Error bounds on the number of promoted electrons in arsine

Arsine, AsH₃, has three equal bonds from As, spaced evenly about the z axis at the polar angle ∠HAsz, one of them in the yz plane. It has As–H = 1.53 Å and ∠HAsz = 56°. Ĥ is the Coulomb Hamiltonian of 8 electrons (28 more are frozen) in 7 orbitals: 7a₁² 5e⁴ 8a₁² of Hartree–Fock (RHF) in cc-pVDZ, and the 3 virtual combinations closest to the STO-3G space. Its rounded integrals define a finite-basis problem, not the continuum one. Energies are in mEh, with totals counted from E(RHF) = −2235.898 Eh. The Fock levels are 7a₁ −829 (68% on As), 5e −491 (57% on H), 8a₁ −381 (84% on As), 6e 324 (57% on As) and 9a₁ 477 (52% on H). Percentages are uncertified weights of orbitals on sets of like atoms and, below, of vectors in excitations i → a of the RHF determinant (only the largest are listed).

ψ is the lowest of 260 ¹A′ states (in Cs), and A is the number of promoted electrons, the total occupation of the orbitals that RHF leaves empty. Operators are projected on these states. Atomic orbitals are the valence STO-3G functions, projected on the active orbitals and Löwdin-orthogonalized. Enclose ⟨A⟩ in ψ from the means E, a and standard deviations σ, Δ of Ĥ, A in trial states φ: Ritz vectors in the Hartree–Fock determinant's Krylov spaces. A sharp floor under the second level may be used. Bounds are rounded outwards. Widths are taken from the printed bounds; other table entries, intermediate steps and diagnostics use unrounded values.

As an exception, ratios quoted in the text come from the printed numbers. Bounds on sin θ are rounded up, and the worst-case cos θ down.

The one-electron matrix of A has the rounded eigenvalues 0 (×4), 1 (×3). Filling the unrounded ones from either end with 4 pairs gives A₋ = 0 ≤ A ≤ A₊ = 6. The determinant is an eigenstate of A, with Δ = 0, and its σ² = 239² is 30% 5e² → 6e², 13% 7a₁ 5e → 6e 9a₁ and 10% 5e 8a₁ → 6e 9a₁. The second ¹A′ level (84% 8a₁ → 6e), rounded down, is β = 373. A verified Cholesky factorization of Ĥ − β plus a rank-one term proves that only ψ lies below it (this step needs the whole matrix, and is not timed below).

Write ψ = φ cos θ + χ sin θ, with χ ⊥ φ. Any admixture of levels above β adds to the spread of φ's energy, so (Temple, Eckart) tan θ ≤ σ/(β − E), which for Krylov 2 is 80.38/(373 + 45.3): at worst, sin θ = 0.1888 and cos θ = 0.9820. If B ⪰ 0 has mean b in φ, Cauchy–Schwarz gives ⟨B⟩ ≥ ⟨ψ|B|φ⟩²/b ≥ (b cos θ − Δ sin θ)²/b for a positive bracket (Weinhold). Here a = 0.069 and Δ = 0.3660. For B = A the bracket is 0.069×0.9820 − 0.3660×0.1888 = −0.001, which adds nothing to A₋. For B = 6 − A the bracket is 5.931×0.9820 − 0.3660×0.1888 = 5.755, so ⟨A⟩ ≤ 6 − 5.755²/5.931 ≈ 0.42.

The same steps for each trial state, with the milliseconds taken to find it, give:
φ | dimension | ms | E | σ | a | Δ | sin θ ≤ | lower | upper
RHF | 1 | <0.1 | 0.0 | 239 | 0.000 | 0 | 0.540 | A₋ | 1.75
Krylov 2 | 2 | 0.2 | −45.3 | 80.4 | 0.069 | 0.366 | 0.189 | A₋ | 0.42
Krylov 4 | 4 | 0.3 | −49.1 | 13.0 | 0.087 | 0.415 | 0.0308 | 0.063 | 0.119
Krylov 6 | 6 | 0.5 | −49.2 | 4.02 | 0.088 | 0.416 | 0.00954 | 0.080 | 0.097
Krylov 8 | 8 | 0.6 | −49.2 | 0.777 | 0.0882 | 0.417 | 0.00184 | 0.0867 | 0.0898
Krylov 12 | 12 | 0.9 | −49.2 | 0.0180 | 0.088237 | 0.417 | 4.27×10⁻⁵ | 0.088201 | 0.088273

Every other configuration has A ≥ 1, so the RHF determinant has a weight of at least 0.911727 in ψ. The width at Krylov 12 is 0.082% of 0.0882, the distance from RHF's 0 to the uncertified true 0.0882.

Diagonalization (uncertified) gives E₀ = −49.25 and ⟨A⟩ = 0.0882370, and locates the slack. For some of the trial states, the table compares the bound on sin θ that an exact E₀ would allow with the true value, and then shows what the error χ is made of and how much it changes ⟨A⟩:
φ | E − E₀ | Eckart's √((E − E₀)/(β − E₀)) | true sin θ | χ | cosine of χ and (A − a)φ | linear term, sin 2θ ⟨χ, Aφ⟩ | ⟨A⟩ − a
Krylov 2 | 4.0 | 0.097 | 0.057 | 70% doubles | 0.28 | 0.012 | 0.019
Krylov 4 | 0.13 | 0.018 | 0.013 | 62% singles | 0.062 | 0.00067 | 0.00093
Krylov 6 | 0.013 | 0.0056 | 0.0041 | 81% singles | 0.031 | 0.00011 | 0.00013
Krylov 8 | 0.00037 | 0.00095 | 0.00056 | 43% singles | 0.00042 | 2.0×10⁻⁷ | 7.7×10⁻⁷

At Krylov 4, the bound on sin θ is 2.4 times the truth: it allows for an error only 422 above E₀, while the root-mean-square excitation is 984. For Krylov 4, (A − a)φ is 89% doubles and χ mainly singles, and taking the two as parallel overstates the linear term 16-fold.

With Krylov 12's sin θ ≤ 4.27×10⁻⁵, other observables are bounded too:
observable | range | RHF | a | Δ | lower | upper
As–H spin correlation, the scalar product of the valence spins on the two atoms, averaged over the 3 such bonds | [−1.25, 0] | −0.3698 | −0.469253 | 0.374 | −0.469285 | −0.469220
double occupancy of H, n↑n↓ in its atomic 1s orbital, averaged over the 3 such atoms | [0, 1] | 0.2921 | 0.236966 | 0.241 | 0.236945 | 0.236987

Varying ∠HAsz, with new orbitals, Krylov 12 gives:
∠HAsz | β − E | σ | sin θ ≤ | range | a | Δ | lower | upper
56° | 422 | 0.0180 | 4.27×10⁻⁵ | [0, 6] | 0.088237 | 0.417 | 0.088201 | 0.088273
65° | 415 | 0.0217 | 5.23×10⁻⁵ | [0, 6] | 0.085803 | 0.411 | 0.085759 | 0.085846
75° | 313 | 0.0793 | 0.000254 | [0, 6] | 0.08933 | 0.419 | 0.08911 | 0.08955
85° | 220 | 0.204 | 0.000928 | [0, 6] | 0.0892 | 0.418 | 0.0884 | 0.0900

So ⟨A⟩ is lower at 65° than at any other value shown.